How small can the lawrencium atom be?

The lawrencium atom has 103 electrons and a fixed nucleus, with H = Σᵢ(−½∇ᵢ² − 103/rᵢ) + W (continuum, nonrelativistic, atomic units), where W sums 1/rᵢⱼ over 5253 pairs. What do bounds on energies prove about ⟨Σrᵢ⟩, ⟨Σrᵢ²⟩ and ⟨Σ1/rᵢ²⟩ in an exact ground state, of energy E?

Bounds are rounded outwards (lower ones down, upper ones up), as are the two percentages that pin ⟨Σ1/rᵢ²⟩. The gap and percentages come from the printed numbers.

The Hartree–Fock determinant [Rn] 5f¹⁴ 6d² 7s ⁴F gives E ≤ −33557. So for an observable A and any number t, a lower bound L on H + tA gives, in the ground state, t⟨A⟩ ≥ L − E ≥ L + 33557. Smearing the 103 electrons to Gaussians of width s lowers their repulsion, and their difference from a screening charge (charges q shaped like exp(−r²/a²)) has a positive Coulomb energy. Dropping that square gives Onsager's inequality W ≥ Σᵢu(rᵢ) − D, with u(r) = maxₛ[Σq erf(r/√(a² + s²))/r − 1/(√(2π)s)] and D = ΣΣqq′/√(π(a² + a′²)). That leaves independent electrons, whose lowest levels we add up. At t = 0, (q, a) = (3.9, 0.021), (15.5, 0.077), (39.1, 0.23), (41.9, 0.77) gives D ≤ 13000.93 (the unrounded sum of self-energies near 289, 1245, 2652, 910 and cross terms near 855, 745, 239, 2819, 947, 2300). At a few radii, with one term for each Gaussian and the smeared electron's self-energy last, adding the terms as rounded:

r | best s | u(r) | screened charge 103 − ru
0.01 | 0.011 | 175 + 224 + 191 + 61 − 36 = 615 | 96.9
0.03 | 0.016 | 116 + 212 + 190 + 61 − 25 = 554 | 86.4
0.1 | 0.034 | 39.0 + 140.6 + 178.7 + 61.0 − 11.7 = 407.6 | 62.2
0.3 | 0.080 | 13.0 + 51.7 + 119.7 + 58.1 − 5.0 = 237.5 | 31.8
1 | 0.27 | 3.90 + 15.50 + 39.10 + 38.42 − 1.48 = 95.44 | 7.6
3 | 1.2 | 1.30 + 5.16 + 13.03 + 13.93 − 0.33 = 33.09 | 3.7
10 | 4.2 | 0.390 + 1.549 + 3.907 + 4.186 − 0.095 = 9.937 | 3.6

Lower bounds on the filled levels of −½∇² − 103/r + u are 1s² −4703.57, 2s² −840.60, 2p⁶ −818.59, 3s² −221.65, 3p⁶ −210.08, 3d¹⁰ −187.90, 4s² −59.98, 4p⁶ −54.31, 4d¹⁰ −43.53, 4f¹⁴ −28.35, 5s² −13.86, 5p⁶ −11.45, 5d¹⁰ −7.07, 6s² −2.28, 5f¹⁴ −1.68, 6p⁶ −1.67, 6d³ −0.86, so E ≥ −21068.48 − 13000.93 ≥ −34070. That gap, 513 or 1.5% of the upper bound's size, gets divided by t, so t can't be small, while a large t distorts the atom.

The virial theorem puts the kinetic energy at T ≤ 34070. Hardy's inequality gives ⟨Σ1/rᵢ²⟩ ≤ 8T ≤ 272560. Filling oscillator shells, 2 × 1.5 + 6 × 2.5 + 12 × 3.5 + 20 × 4.5 + 30 × 5.5 + 33 × 6.5 = 529.5, gives ⟨Σrᵢ²⟩ ≥ 529.5²/2T ≥ 4.1. Filling hydrogenic ones gives ⟨Σ1/rᵢ⟩ ≤ 2√((2/2 + 8/8 + 18/18 + 32/32 + 43/50)T) ≤ 814, so ⟨Σrᵢ⟩ ≥ 103²/814 ≥ 13.0. Adding tA to the one-electron potential, and refitting the screening, gives, around the best t:

A | t | L | ⟨A⟩
Σ1/rᵢ² | −0.02 | −35318 | ≤ 88050
Σ1/rᵢ² | −0.05 | −37749 | ≤ 83840
Σ1/rᵢ² | −0.1 | −45692 | ≤ 121350
Σ1/rᵢ² | 0.03 | −32544 | ≥ 33766
Σ1/rᵢ² | 0.07 | −30932 | ≥ 37500
Σ1/rᵢ² | 0.15 | −28548 | ≥ 33393
Σrᵢ | 50 | −31961 | ≥ 31.9
Σrᵢ | 100 | −30222 | ≥ 33.3
Σrᵢ | 200 | −27101 | ≥ 32.2
Σrᵢ² | 50 | −32844 | ≥ 14.2
Σrᵢ² | 100 | −32030 | ≥ 15.2
Σrᵢ² | 200 | −30697 | ≥ 14.3

With the term 100r², (q, a) = (2.3, 0.016), (9.1, 0.052), (24.3, 0.14), (67.1, 0.39) gives D ≤ 16245.38 and, per electron, the lower bounds 1s² −4653.19, 2s² −792.12, 2p⁶ −769.93, 3s² −175.37, 3p⁶ −163.72, 3d¹⁰ −141.22, 4s² −14.28, 4p⁶ −8.62, 4d¹⁰ 2.16, 4f¹⁴ 17.22, 5s² 41.36, 5p⁶ 44.17, 5d¹⁰ 49.31, 5f¹⁴ 55.75, 5g¹¹ 60.70, so H + tA ≥ −15784.02 − 16245.38 ≥ −32030. Hence ⟨Σrᵢ²⟩ ≥ (−32030 + 33557)/100 ≥ 15.2. Compared with t = 0, this filling has 11 more in 5g, with 2 fewer in 6s, 6 fewer in 6p and 3 fewer in 6d.

With the term 100r, (q, a) = (2.4, 0.016), (10, 0.054), (26.5, 0.15), (63.8, 0.4) gives D ≤ 16322.89 and, per electron, the lower bounds 1s² −4645.75, 2s² −782.91, 2p⁶ −761.24, 3s² −161.28, 3p⁶ −150.09, 3d¹⁰ −128.69, 4s² 5.94, 4p⁶ 11.45, 4d¹⁰ 21.88, 4f¹⁴ 36.21, 5s² 63.23, 5p⁶ 65.95, 5d¹⁰ 70.94, 5f¹⁴ 77.29, 5g¹¹ 83.27, so H + tA ≥ −13898.85 − 16322.89 ≥ −30222. Hence ⟨Σrᵢ⟩ ≥ (−30222 + 33557)/100 ≥ 33.3.

The term −0.05/r² lowers the effective l of s states to √(¼ − 0.1) − ½ = −0.11. Then (q, a) = (3.4, 0.017), (14.9, 0.07), (39.2, 0.22), (42.7, 0.75) gives D ≤ 13210.67 and, per electron, the lower bounds 1s² −6106.55, 2s² −982.74, 2p⁶ −852.37, 3s² −253.83, 3p⁶ −217.11, 3d¹⁰ −190.47, 4s² −68.87, 4p⁶ −56.10, 4d¹⁰ −44.04, 4f¹⁴ −28.35, 5s² −16.40, 5p⁶ −11.91, 5d¹⁰ −7.17, 6s² −2.77, 6p⁶ −1.81, 5f¹⁴ −1.68, 7s² −0.96, 6d −0.95, so H + tA ≥ −24538.21 − 13210.67 ≥ −37749. Hence ⟨Σ1/rᵢ²⟩ ≤ (−37749 + 33557)/(−0.05) ≤ 83840.

For comparison, per electron in the determinant's (not canonical) orbitals:

subshell | ⟨1/r²⟩ | ⟨r⟩ | ⟨r²⟩
1s | 21024 | 0.0147 | 0.000289
2s | 2407 | 0.0611 | 0.00437
2p | 805 | 0.0515 | 0.00320
3s | 576 | 0.151 | 0.0258
3p | 193 | 0.143 | 0.0234
3d | 114 | 0.123 | 0.0175
4s | 165 | 0.315 | 0.111
4p | 55.1 | 0.313 | 0.111
4d | 31.5 | 0.305 | 0.107
4f | 20.1 | 0.285 | 0.0938
5s | 45.5 | 0.632 | 0.446
5p | 14.9 | 0.653 | 0.478
5d | 7.66 | 0.710 | 0.572
5f | 3.42 | 0.912 | 0.989
6s | 7.65 | 1.47 | 2.41
6p | 2.22 | 1.65 | 3.09
6d | 0.509 | 2.83 | 9.74
7s | 0.487 | 4.77 | 25.8
sum over all 103 | 56734 | 60.7 | 95.6

So ⟨Σ1/rᵢ²⟩, of which 1s supplies 74%, is pinned between 66% and 148% of the determinant's value. The bound on ⟨Σrᵢ⟩ reaches 55% (from T alone, 21%), and that on ⟨Σrᵢ²⟩, of which 7s supplies 27%, reaches 16% (from T alone, 4.3%). Neither gets an upper bound, since for t < 0 the energy is unbounded below.